Error bounds on the inverse-distance sum at F in GeF⁺

GeF⁺ has a bond of 1.69 Å, with z pointing from Ge to F. Ĥ is the Coulomb Hamiltonian of 10 electrons (30 more are frozen) in 8 orbitals: 8σ² 9σ² 4π⁴ 10σ² of Hartree–Fock (RHF) in cc-pVTZ, and the 3 virtual combinations closest to the STO-3G space. Its rounded integrals define a finite-basis problem, not the continuum one. Energies are in mEh, with totals counted from E(RHF) = −2174.628 Eh. The Fock levels are 8σ −1813 (83% on F), 9σ −997 (68% on F), 4π −894 (94% on F), 10σ −759 (79% on Ge), 5π −198 (95% on Ge) and 11σ 48 (79% on Ge). Percentages are uncertified weights of orbitals on atoms and, below, of vectors in excitations i → a of the RHF determinant (only the largest are listed).

ψ is the lowest of 328 ¹A₁ states (in C₂v), and A is the inverse-distance sum at F, Σ1/r over the active electrons, with r measured from the F nucleus (in a₀⁻¹). Operators are projected on these states. Atomic orbitals are the valence STO-3G functions, projected on the active orbitals and Löwdin-orthogonalized. Enclose ⟨A⟩ in ψ from the means E, a and standard deviations σ, Δ of Ĥ, A in trial states φ: the normalized Møller–Plesset wavefunctions through a given order. A sharp floor under the second level may be used. Bounds are rounded outwards. Widths are taken from the printed bounds; other table entries, intermediate steps and diagnostics use unrounded values.

As an exception, ratios quoted in the text come from the printed numbers. Bounds on sin θ are rounded up, and the worst-case cos θ down.

The one-electron matrix of A has the rounded eigenvalues 0.219, 0.28 (×2), 0.397, 1.235 (×2), 1.297, 1.421. Filling the unrounded ones from either end with 5 pairs gives A₋ = 4.82 ≤ A ≤ A₊ = 11.18. Shell by shell, RHF gives 2×1.320 (8σ) + 2×0.962 (9σ) + 4×1.179 (4π) + 2×0.453 (10σ) ≈ 10.19. The determinant's Δ² = 4×0.224² (4π → 5π) + 2×0.257² (8σ → 11σ) + 2×0.244² (10σ → 11σ) + 2×0.232² (9σ → 11σ) ≈ 0.75², and its σ² = 244² is 14% 10σ² → 5π², 14% 9σ 4π → 5π 11σ and 13% 4π 10σ → 5π 11σ. The second ¹A₁ level (86% 4π → 5π), rounded down, is β = 272. A verified Cholesky factorization of Ĥ − β plus a rank-one term proves that only ψ lies below it (this step needs the whole matrix, and is not timed below).

Write ψ = φ cos θ + χ sin θ, with χ ⊥ φ. Any admixture of levels above β adds to the spread of φ's energy, so (Temple, Eckart) tan θ ≤ σ/(β − E), which for order 1 is 121.3/(272 + 41.2): at worst, sin θ = 0.361 and cos θ = 0.9325. If B ⪰ 0 has mean b in φ, Cauchy–Schwarz gives ⟨B⟩ ≥ ⟨ψ|B|φ⟩²/b ≥ (b cos θ − Δ sin θ)²/b for a positive bracket (Weinhold). Here a = 10.174 and Δ = 0.6756. For B = A − 4.82 the bracket is 5.354×0.9325 − 0.6756×0.361 = 4.749, so ⟨A⟩ ≥ 4.82 + 4.749²/5.354 ≈ 9.03. For B = 11.18 − A the bracket is 1.006×0.9325 − 0.6756×0.361 = 0.694, so ⟨A⟩ ≤ 11.18 − 0.694²/1.006 ≈ 10.71.

The same steps for each trial state, with the milliseconds taken to find it, give:
φ | dimension | ms | E | σ | a | Δ | sin θ ≤ | lower | upper
RHF | 1 | <0.1 | 0.0 | 244 | 10.188 | 0.749 | 0.668 | 7.10 | 11.13
order 1 | 44 | 0.4 | −41.2 | 121 | 10.174 | 0.676 | 0.361 | 9.03 | 10.71
order 2 | 251 | 0.5 | −47.5 | 108 | 10.123 | 0.686 | 0.320 | 9.17 | 10.61
order 3 | 328 | 0.7 | −47.9 | 132 | 10.125 | 0.671 | 0.382 | 8.89 | 10.69
order 4 | 328 | 0.8 | −46.0 | 184 | 10.105 | 0.686 | 0.501 | 8.20 | 10.86
order 6 | 328 | 1 | −30.0 | 399 | 10.089 | 0.717 | 0.798 | 6.10 | A₊
order 8 | 328 | 1 | 50.2 | 894 | 10.035 | 0.852 | 0.971 | 4.85 | A₊

Order 3 has a lower energy than order 2 but a weaker bound on θ. Every interval contains the RHF value, 10.188, so the direction of the correlation shift is not decided. The width at order 2 is 19 times 0.0771, the distance from RHF's 10.1876 to the uncertified true 10.1105.

Diagonalization (uncertified) gives E₀ = −51.26 and ⟨A⟩ = 10.1105, and locates the slack. For some of the trial states, the table compares the bound on sin θ that an exact E₀ would allow with the true value, and then shows what the error χ is made of and how much it changes ⟨A⟩:
φ | E − E₀ | Eckart's √((E − E₀)/(β − E₀)) | true sin θ | χ | unsigned cosine of χ and (A − a)φ | linear term, sin 2θ ⟨χ, Aφ⟩ | ⟨A⟩ − a
order 1 | 10 | 0.18 | 0.11 | 44% singles | 0.40 | −0.061 | −0.064
order 2 | 3.7 | 0.11 | 0.054 | 60% doubles | 0.14 | −0.010 | −0.012
order 3 | 3.3 | 0.11 | 0.037 | 44% singles | 0.25 | −0.012 | −0.015
order 4 | 5.3 | 0.13 | 0.033 | 37% doubles | 0.21 | 0.0094 | 0.0058

At order 2, the bound on sin θ is 5.9 times the truth: it allows for an error only 323 above E₀, while the root-mean-square excitation is 1990. For order 2, (A − a)φ is 96% singles and χ mainly doubles, and taking the two as parallel overstates the linear term 7.1-fold.

With order 2's sin θ ≤ 0.320, other observables are bounded too:
observable | range | RHF | a | Δ | lower | upper
quadrupole moment Θ_zz, ½Σq(3z² − r²) over all charges q, about the centre of nuclear charge (in ea₀²) | [−10.9, 35.3] | −3 | −2.4 | 4.96 | −6.0 | 4.4
Ge–F π bond order, ½(u†v + v†u) summed over spin, for their atomic p_x orbitals u and v | [−1, 1] | 0.45 | 0.48 | 0.606 | −0.01 | 0.84

Varying Ge–F, with new orbitals, order 2 gives:
Ge–F | β − E | σ | sin θ ≤ | range | a | Δ | lower | upper
1.69 Å | 320 | 108 | 0.320 | [4.82, 11.18] | 10.12 | 0.686 | 9.17 | 10.61
2.00 Å | 205 | 140 | 0.566 | [4.52, 11.06] | 10.12 | 0.636 | 7.75 | 10.88
2.30 Å | 122 | 149 | 0.774 | [4.28, 10.87] | 10.02 | 0.590 | 6.04 | A₊
2.70 Å | 52 | 129 | 0.927 | [4, 10.71] | 9.88 | 0.538 | 4.49 | A₊